Order of two Bloch levels at Z in an orthorhombic lattice with space group Pnnm

A particle in the infinite continuum has H = −∇² + V, with

V = 0.5 C₁ + 0.5 C₂ − 0.6 C₃
C₁ = cos x cos y
C₂ = cos x cos z
C₃ = sin 2x sin y

The coordinates are the phases bᵢ·r of the cell's reciprocal basis, so ∇² = ∂x² + 1.5∂y² + 2∂z², with energies in units of ħ²b₁²/2m. Reciprocal vectors G = (h, j, l) have integer entries, and |G|² = h² + 1.5j² + 2l².

At Bloch vector k = (0, 0, 1/2), sector A is odd under (x, y, z) → (−x + π, y + π, −z + π) and (−x, −y, z). Sector B is odd under (−x + π, y + π, −z + π) and (x + π, −y + π, −z + π). Bound their lowest levels, E_A and E_B, and Δ = E_B − E_A.

Bounds are rounded outwards (lower ones down, upper ones up). Percentages and bounds on Δ come from the printed numbers.

Term by term V ≥ −(0.5×1 + 0.5×1 + 0.6×1) = −1.6, and subdividing the cell proves V ≥ v = −1.12.

Sector A has symmetrized waves of kinetic energy 1.5, 2, 3, …, of which 17 are needed.

function | kinetic energy t | mean square
f₁ = sin x cos(z/2) − sin x sin(z/2) | 1.5 | 1/2
f₂ = sin y cos(z/2) + sin y sin(z/2) | 2 | 1/2
f₃ = sin(x + y) sin(z/2) + sin(x − y) cos(z/2) | 3 | 1/2
f₄ = sin(x + y) cos(z/2) + sin(x − y) sin(z/2) | 3 | 1/2
f₅ = sin 2x cos(z/2) + sin 2x sin(z/2) | 4.5 | 1/2
f₆ = sin(2x + y) sin(z/2) − sin(2x − y) cos(z/2) | 6 | 1/2
f₇ = sin(2x + y) cos(z/2) − sin(2x − y) sin(z/2) | 6 | 1/2
f₈ = sin y cos(3z/2) − sin y sin(3z/2) | 6 | 1/2
f₉ = sin 2y cos(z/2) − sin 2y sin(z/2) | 6.5 | 1/2
f₁₀ = sin(x + 2y) cos(z/2) − sin(x − 2y) sin(z/2) | 7.5 | 1/2
f₁₁ = sin 2x cos(3z/2) − sin 2x sin(3z/2) | 8.5 | 1/2
f₁₂ = sin 3x cos(z/2) − sin 3x sin(z/2) | 9.5 | 1/2
f₁₃ = sin(2x + y) sin(3z/2) + sin(2x − y) cos(3z/2) | 10 | 1/2
f₁₄ = sin(2x + 2y) sin(z/2) + sin(2x − 2y) cos(z/2) | 10.5 | 1/2
f₁₅ = sin(3x + y) sin(z/2) + sin(3x − y) cos(z/2) | 11 | 1/2
f₁₆ = sin(3x + y) cos(z/2) + sin(3x − y) sin(z/2) | 11 | 1/2
f₁₇ = sin(3x + 2y) sin(z/2) − sin(3x − 2y) cos(z/2) | 15.5 | 1/2

C₁f₁ = −(1/4) f₆ + (1/4) f₇
C₂f₁ = (1/4) f₅ + (1/4) f₁₁
C₃f₁ = −(1/4) f₃ + (1/4) f₄ + (1/4) f₁₅ − (1/4) f₁₆
Vf₁ = 0.15 f₃ − 0.15 f₄ + 0.125 f₅ − 0.125 f₆ + 0.125 f₇ + 0.125 f₁₁ − 0.15 f₁₅ + 0.15 f₁₆
C₁f₃ = (1/4) f₅ − (1/4) f₉ + (1/4) f₁₄
C₂f₃ = −(1/4) f₂ − (1/4) f₆ − (1/4) f₈ + (1/4) f₁₃
C₃f₃ = −(1/4) f₁ + (1/4) f₁₀ − (1/4) f₁₂ − (1/4) f₁₇
Vf₃ = 0.15 f₁ − 0.125 f₂ + 0.125 f₅ − 0.125 f₆ − 0.125 f₈ − 0.125 f₉ − 0.15 f₁₀ + 0.15 f₁₂ + 0.125 f₁₃ + 0.125 f₁₄ + 0.15 f₁₇

So f₁ has energy θ = 1.5, and squared couplings (after normalization) w₃ = 0.15² = 0.0225, w₄ = 0.15² = 0.0225, w₅ = 0.125² = 0.015625, w₆ = 0.125² = 0.015625, w₇ = 0.125² = 0.015625, w₁₁ = 0.125² = 0.015625, w₁₅ = 0.15² = 0.0225 and w₁₆ = 0.15² = 0.0225. Orthogonal to f₁ and f₃, H ≥ t + v ≥ 2 − 1.12 = 0.88. So E = 0.872 is a lower bound if the Schur complement of H − E on f₁ and f₃ is nonnegative. Each other function lowers that by at most the product of its couplings over t + v − E, which leaves 1/2 × [[a, b], [b, c]], with
a = 0.628 − 0.0225/1.008 − 0.015625/2.508 − 0.03125/4.008 − 0.015625/6.508 − 0.045/9.008 ≥ 0.5842
c = 2.128 − 0.015625/0.008 − 0.015625/2.508 − 0.03125/4.008 − 0.015625/4.508 − 0.0225/5.508 − 0.0225/7.508 − 0.015625/8.008 − 0.015625/8.508 − 0.0225/13.508 ≥ 0.1448
|b| = |0.15 − 0.015625/2.508 − 0.015625/4.008| ≤ 0.1399
As a > 0 and ac ≥ b², E_A ≥ 0.872. From above, f₁ + u f₃ has energy (1.5 + 0.3 u + 3 u²)/(1 + u²), and u = −0.099 gives E_A ≤ 1.486.

Sector B starts at t = 0.5, 1.5, 2, …, of which 13 are needed.

function | t | mean square
g₁ = cos(z/2) − sin(z/2) | 0.5 | 1
g₂ = cos x cos(z/2) + cos x sin(z/2) | 1.5 | 1/2
g₃ = cos y cos(z/2) + cos y sin(z/2) | 2 | 1/2
g₄ = cos(x + y) cos(z/2) − cos(x − y) sin(z/2) | 3 | 1/2
g₅ = cos(x + y) sin(z/2) − cos(x − y) cos(z/2) | 3 | 1/2
g₆ = cos 2x cos(z/2) − cos 2x sin(z/2) | 4.5 | 1/2
g₇ = cos(3z/2) + sin(3z/2) | 4.5 | 1
g₈ = cos x cos(3z/2) − cos x sin(3z/2) | 5.5 | 1/2
g₉ = cos(2x + y) cos(z/2) + cos(2x − y) sin(z/2) | 6 | 1/2
g₁₀ = cos(2x + y) sin(z/2) + cos(2x − y) cos(z/2) | 6 | 1/2
g₁₁ = cos 2x cos(3z/2) + cos 2x sin(3z/2) | 8.5 | 1/2
g₁₂ = cos(3x + y) cos(z/2) − cos(3x − y) sin(z/2) | 11 | 1/2
g₁₃ = cos(3x + y) sin(z/2) − cos(3x − y) cos(z/2) | 11 | 1/2

C₁g₁ = (1/2) g₄ − (1/2) g₅
C₂g₁ = (1/2) g₂ + (1/2) g₈
C₃g₁ = −(1/2) g₉ + (1/2) g₁₀
Vg₁ = 0.25 g₂ + 0.25 g₄ − 0.25 g₅ + 0.25 g₈ + 0.3 g₉ − 0.3 g₁₀
C₁g₂ = (1/2) g₃ + (1/4) g₉ + (1/4) g₁₀
C₂g₂ = (1/4) g₁ + (1/4) g₆ + (1/4) g₇ + (1/4) g₁₁
C₃g₂ = −(1/4) g₄ − (1/4) g₅ − (1/4) g₁₂ − (1/4) g₁₃
Vg₂ = 0.125 g₁ + 0.25 g₃ + 0.15 g₄ + 0.15 g₅ + 0.125 g₆ + 0.125 g₇ + 0.125 g₉ + 0.125 g₁₀ + 0.125 g₁₁ + 0.15 g₁₂ + 0.15 g₁₃

Here θ = 0.5, and w₂ = 0.25²/2 = 0.03125, w₄ = 0.25²/2 = 0.03125, w₅ = 0.25²/2 = 0.03125, w₈ = 0.25²/2 = 0.03125, w₉ = 0.3²/2 = 0.045 and w₁₀ = 0.3²/2 = 0.045. Keeping g₁ and g₂, with E = 0.395 below 2 − 1.12:
a = 0.105 − 0.0625/1.485 − 0.03125/3.985 − 0.09/4.485 ≥ 0.035
c = 0.5525 − 0.03125/0.485 − 0.0225/1.485 − 0.0234375/2.985 − 0.015625/4.485 − 0.0078125/6.985 − 0.0225/9.485 ≥ 0.458
b = 0.125
As a > 0 and ac ≥ b², E_B ≥ 0.395. From above, g₁ + u g₂ has energy (0.5 + 0.25 u + 0.75 u²)/(1 + 0.5 u²), and u = −0.24 gives E_B ≤ 0.470.

So far −1.091 ≤ Δ ≤ −0.402, which already puts B lower. Now let P project on a sector's n functions of least kinetic energy, listed above or not. Ritz's upper bound ignores the rest. Schur's lower bound keeps the couplings to them, but lowers V to −1.12 among them. Aronszajn's lowers W = V + 1.12 ≥ 0 to WP(PWP)⁻¹PW, and also bounds the second level, which Temple's inequality needs.

sector | n | Ritz (upper) | Schur | Aronszajn | Temple | (upper − best lower)/splitting | time
A | 1 | 1.50 | 0.87 | 0.87 | no bound | 61% | 4 ms
A | 4 | 1.470 | 1.440 | 1.442 | 1.208 | 2.7% | 5 ms
A | 9 | 1.4558 | 1.4471 | 1.4472 | 1.3170 | 0.84% | 5 ms
A | 21 | 1.4529 | 1.4476 | 1.4476 | 1.3588 | 0.52% | 6 ms
A | 48 | 1.4482394 | 1.4482315 | 1.4482316 | 1.4479021 | 0.00076% | 12 ms
B | 1 | 0.50 | 0.22 | 0.25 | −2.11 | 24% | 5 ms
B | 3 | 0.469 | 0.396 | 0.401 | 0.252 | 6.6% | 5 ms
B | 7 | 0.443 | 0.414 | 0.415 | 0.310 | 2.7% | 5 ms
B | 16 | 0.42025 | 0.41983 | 0.41984 | 0.41606 | 0.040% | 6 ms
B | 40 | 0.419921 | 0.419872 | 0.419872 | 0.419180 | 0.0048% | 9 ms
B | 90 | 0.41987557 | 0.41987553 | 0.41987553 | 0.41987460 | 3.9×10⁻⁶% | 23 ms

Hence −1.02836387 ≤ Δ ≤ −1.02835603, and B is lower. Among all the levels at this k (uncertified), E_A is shared by bands 5 and 6 and E_B is shared by bands 1 and 2.

First-order perturbation theory gives Δ = −1. Second order gives 1.5 − 0.045/1.5 − 0.015625/3 − 0.03125/4.5 − 0.015625/7 − 0.045/9.5 ≈ 1.4509 for A, which is provably too high, by about 0.26% of |Δ|. For B it gives 0.5 − 0.03125/1 − 0.0625/2.5 − 0.03125/5 − 0.09/5.5 ≈ 0.4211, which is provably too high, by about 0.12% of |Δ|.

Against E_A ≈ 1.44823, at n = 9 the Ritz value, 1.45580, is 0.00757 too high and the Schur bound, 1.44711, is 0.00112 too low. The omitted part of the state has mean kinetic energy 9.7 and mean potential −0.1 (uncertified), where the bound assumes −1.12. Giving every omitted function the least of their kinetic energies, 6.5, makes the Schur bound 1.43943, which multiplies its error by 7.9. Using the floor −1.6 instead makes the Schur bound 1.44647, which multiplies its error by 1.6.